Rotational levels of ¹⁹⁷Au¹⁶O up to J = 80

For the ²Σ⁺ state of ¹⁹⁷Au¹⁶O, with electron spin ignored, let ρ = r/(1.872 Å) > 0 be the scaled bond length and z = 1 − 1/ρ. At rotational quantum number J, in cm⁻¹,

H_J = 0.3252(−d²/dρ² + J(J + 1)/ρ²) + V, V = 292700z² − 589000z³ − 26000z⁴ + 154000z⁵ + 7600000z⁶.

The constant B = 0.3252 belongs to the reduced mass 14.794 u. V was fitted to B3LYP/def2-TZVPP energies from 1.67 to 2.26 Å (rms error 2 cm⁻¹ about its unrounded minimum) and made to keep a single well outside that range; the rounded numbers define H_J.

Bound the lowest eigenvalue E(J) for J ≤ 80, and the rotational constant B₀ = 0.3252⟨1/ρ²⟩ of the J = 0 state. All claims are about this model, not about experiment.

Bounds, including the coefficients of linear ones, the range of B₀'s percentage change and any figure marked "at least", are rounded outwards (lower ones down, upper ones up). Gaps and percentages come from the printed numbers.

By Sturm's theorem V ≥ 175770(z − 0.0005)² − 0.11 for all z < 1. The right side is Kratzer's potential, 175770/ρ² − 351364.2/ρ + 175594.2. Its 1/ρ² term joins the centrifugal one, leaving a Coulomb problem at any J. With g = 175770/0.3252 = 540498.155 and n = ½ + √(g + (J + ½)²),

E(J) ≥ 175770·0.9995²·(1 − g/n²) − 0.11.

At J = 0, n = 735.685966 and E ≥ 238.5; at J = 80, n = 740.079884 and E ≥ 2314.5. The curve 175000z², also under V and with its own g = 538130.381, gives a lower bound β on the next level when n is raised by 1.

Trial functions ρ^p exp(−bρ) have rational moments. For J = 0 take p = 945.5 and b = 943, so that (1891 − k)⟨zᵏ⁺¹⟩ = (5 − 2k)⟨zᵏ⟩ + k⟨zᵏ⁻¹⟩ and ⟨z⟩ = 0.00264, ⟨z²⟩ = 0.000533298, ⟨z³⟩ = 3.082×10⁻⁶, ⟨z⁴⟩ = 8.46×10⁻⁷, ⟨z⁵⟩ = 5.19×10⁻⁹ and ⟨z⁶⟩ = 2.23×10⁻⁹. The kinetic energy is 0.3252·943²/1890 = 153.007 and ⟨V⟩ = 156.096 − 1.815 − 0.022 + 0.001 + 0.017. The sum ε, rounded up below, is an upper bound, and with the variance σ² Temple's lower bound is ε − σ²/(β − ε).

J | Kratzer's bound | p | b | ε | σ² | β | Temple's bound
0 | 238.5 | 945.5 | 943 | 307.29 | 307 | 713.5 | 306.52
20 | 374.6 | 942.95 | 940 | 443.16 | 311 | 849.2 | 442.38
40 | 768.6 | 941.2 | 937 | 837.09 | 308 | 1242 | 836.32
60 | 1417.2 | 936.4 | 930 | 1486.94 | 307 | 1888.5 | 1486.16
80 | 2314.5 | 929.3 | 920 | 2389.11 | 308 | 2783.1 | 2388.32

At J = 80 the gap between the bounds, relative to the rotational energy 2082, is 3.6% with Kratzer's curve (200 ms) and 0.038% with Temple's (60 ms, given β). Mixing in the powers ρ^(p−2) to ρ^(p+2) gives [2388.9299, 2388.9314], or 7.2×10⁻⁵% (5 ms, given β, p and b), and with ρ^(p−4) to ρ^(p+4) the gap is 1.9×10⁻⁷% (7 ms). Those nine functions give 307.118107 ≤ E(0) ≤ 307.118110, 442.984867 ≤ E(20) ≤ 442.984870, 836.915161 ≤ E(40) ≤ 836.915164, 1486.761114 ≤ E(60) ≤ 1486.761118 and 2388.931159 ≤ E(80) ≤ 2388.931163.

H_J is linear in λ = J(J + 1), so E is a minimum of linear functions and concave in λ. It lies above the chord from λ = 0 to 6480, and below the line given by the J = 0 trial function, whose ⟨1/ρ²⟩ is 1886²/(1891·1890). For all 81 values of J at once,

307.118 + 0.321267λ ≤ E(J) ≤ 307.29 + 0.323654λ.

At J = 40 (λ = 1640) this reads 833.99588 ≤ E ≤ 838.08256. The chord loses 2.9 there, against 68 for Kratzer's curve.

B₀ is the slope at λ = 0, so it lies between the slopes of the chords on either side. The operator is just as well defined for the unphysical λ = ±¼. Thirteen functions give E ≥ 307.037197926 at λ = −¼, E ≤ 307.118109274 at 0 and E ≥ 307.199020572 at ¼, so 0.32364519 ≤ B₀ ≤ 0.32364540. Zero-point motion thus changes the rotational constant of ¹⁹⁷Au¹⁶O by −0.4782% to −0.4780%. Dunham's first-order estimate, with ω = 2√(0.3252·292700) and a₁ = −589000/292700 − 2, is B + 3B²(1 + a₁)/ω = 0.32365117, too high by at least 5.7×10⁻⁶.

Concavity also makes the rigid rotor E(0) + B₀λ an upper bound. Its certified excess, beside the usual centrifugal estimate (0.3252²/292700)λ², is:

J | excess | estimate
20 | [0.064216, 0.064311] | 0.063735
40 | [0.98105, 0.98141] | 0.97178
60 | [4.89838, 4.89916] | 4.8399
80 | [15.4077, 15.4092] | 15.171

At J = 80 the estimate is too low by at least 0.23.

Gaps and ratios use the printed bounds unless stated. Intermediate decimals and uncertified values are each rounded from full precision.